Spectral gap of a quantum graph with ten vertices and 15 wires

The wires are AD, BC, BE, CE, CH, DG, FG, FJ of length 1; AB, AI, BG, CF, DH, EG, EH of length 2. The Hamiltonian is −d²/dx², with ψ continuous and outgoing slopes that add up to zero at each vertex, so λ₁ = 0. Bound the gap λ₂. Does deleting a wire raise it or lower it?

Bounds are rounded outwards (lower ones down, upper ones up). Percentages and ratios come from the printed bounds.

Cutting AI or FJ disconnects the graph, so rearrangement compares it only with an interval of the same length 22 (Nicaise): λ₂ ≥ π²/484 ≥ 0.0203.

From above, take ψ linear on each wire, with A = 6, B = −1, C = −2, D = 2, E = −2, F = −3, G = −1, H = −2, I = 12, J = −4.

wire | ℓ | ∫ψ′² | ∫ψ | ∫ψ²
AB | 2 | 49/2 | 5 | 62/3
AD | 1 | 16 | 4 | 52/3
AI | 2 | 18 | 18 | 168
BC | 1 | 1 | −3/2 | 7/3
BE | 1 | 1 | −3/2 | 7/3
BG | 2 | 0 | −2 | 2
CE | 1 | 0 | −2 | 4
CF | 2 | 1/2 | −5 | 38/3
CH | 1 | 0 | −2 | 4
DG | 1 | 9 | 1/2 | 1
DH | 2 | 8 | 0 | 8/3
EG | 2 | 1/2 | −3 | 14/3
EH | 2 | 0 | −4 | 8
FG | 1 | 4 | −2 | 13/3
FJ | 1 | 1 | −7/2 | 37/3
all | 22 | 167/2 | 1 | 799/3

With its mean removed, λ₂ ≤ (167/2)/(799/3 − 1²/22) = 5511/17575 ≤ 0.3136.

On all such functions, ∫ψ′² − 0.3∫ψ² has the diagonal (1.5, 2.4, 3, 2.1, 2.4, 2.1, 2.4, 1.5, 0.3, 0.9) and the off-diagonals −1.05 for ℓ = 1 and −0.6 for ℓ = 2. Of its pivots 1.50, 2.16, 2.49, 1.27, 0.824, 1.77, −3.13, 3.23, 0.054, 0.125, one is negative, so these functions' gap exceeds 0.3. The rest of a general ψ vanishes at the vertices, adds its energy without a cross term, and costs at least π²/4. By Cauchy–Schwarz, 1/λ₂ ≤ 1/0.3 + 4/π², so λ₂ ≥ 0.2674. Dividing the wires into equal elements, the same two arguments give:

length | nodes | lower | upper | width/upper | time
1 | 17 | 0.2827 | 0.2912 | 2.9% | 3 ms
1/2 | 39 | 0.2839 | 0.2860 | 0.73% | 4 ms
1/4 | 83 | 0.28421 | 0.28473 | 0.18% | 8 ms
1/8 | 171 | 0.28428 | 0.28442 | 0.049% | 30 ms

On a wire of length ℓ, a solution of energy k² is fixed by its end values, which allows an exact count. The number of levels below k² is Σ⌊kℓ/π⌋ plus the number of negative Gaussian pivots of the vertex matrix with diagonal Σ cot kℓ and off-diagonals −1/sin kℓ.

Here every kℓ is below π, so only the pivots count.

k | pivots, A to J | count
0.5332 | 2.80, 4.03, 4.67, 2.36, 1.52, 3.30, −6.34, 5.91, 0.072, 0.00027 | 1
0.53321 | 2.80, 4.03, 4.67, 2.36, 1.52, 3.30, −6.34, 5.91, 0.072, −0.00020 | 2

The count alone gives 0.284302 ≤ λ₂ ≤ 0.284313, and its lower bound is 14 times the first one.

Deleting a wire removes both a connection and some length. The same count is repeated for each wire that lies on a loop.

deleted | trial ψ at its vertices | new λ₂ ≥ | new λ₂ ≤ | change of midpoint
AB | 6, −1 | 0.19851 | 0.19852 | −30%
AD | 6, 2 | 0.15066 | 0.15067 | −47%
DH | 2, −2 | 0.24931 | 0.24932 | −12%
DG | 2, −1 | 0.19772 | 0.19773 | −30%
FG | −3, −1 | 0.21212 | 0.21213 | −25%
BC | −1, −2 | 0.26974 | 0.26975 | −5.1%
BE | −1, −2 | 0.27286 | 0.27287 | −4.0%
CF | −2, −3 | 0.29824 | 0.29825 | +4.9%
EG | −2, −1 | 0.28880 | 0.28881 | +1.6%
BG | −1, −1 | 0.28569 | 0.28570 | +0.49%
CE | −2, −2 | 0.28848 | 0.28849 | +1.5%
CH | −2, −2 | 0.28294 | 0.28295 | −0.48%
EH | −2, −2 | 0.29042 | 0.29043 | +2.2%

Among these, the largest rise is 4.9%, for CF, and the largest fall is 47%, for AD.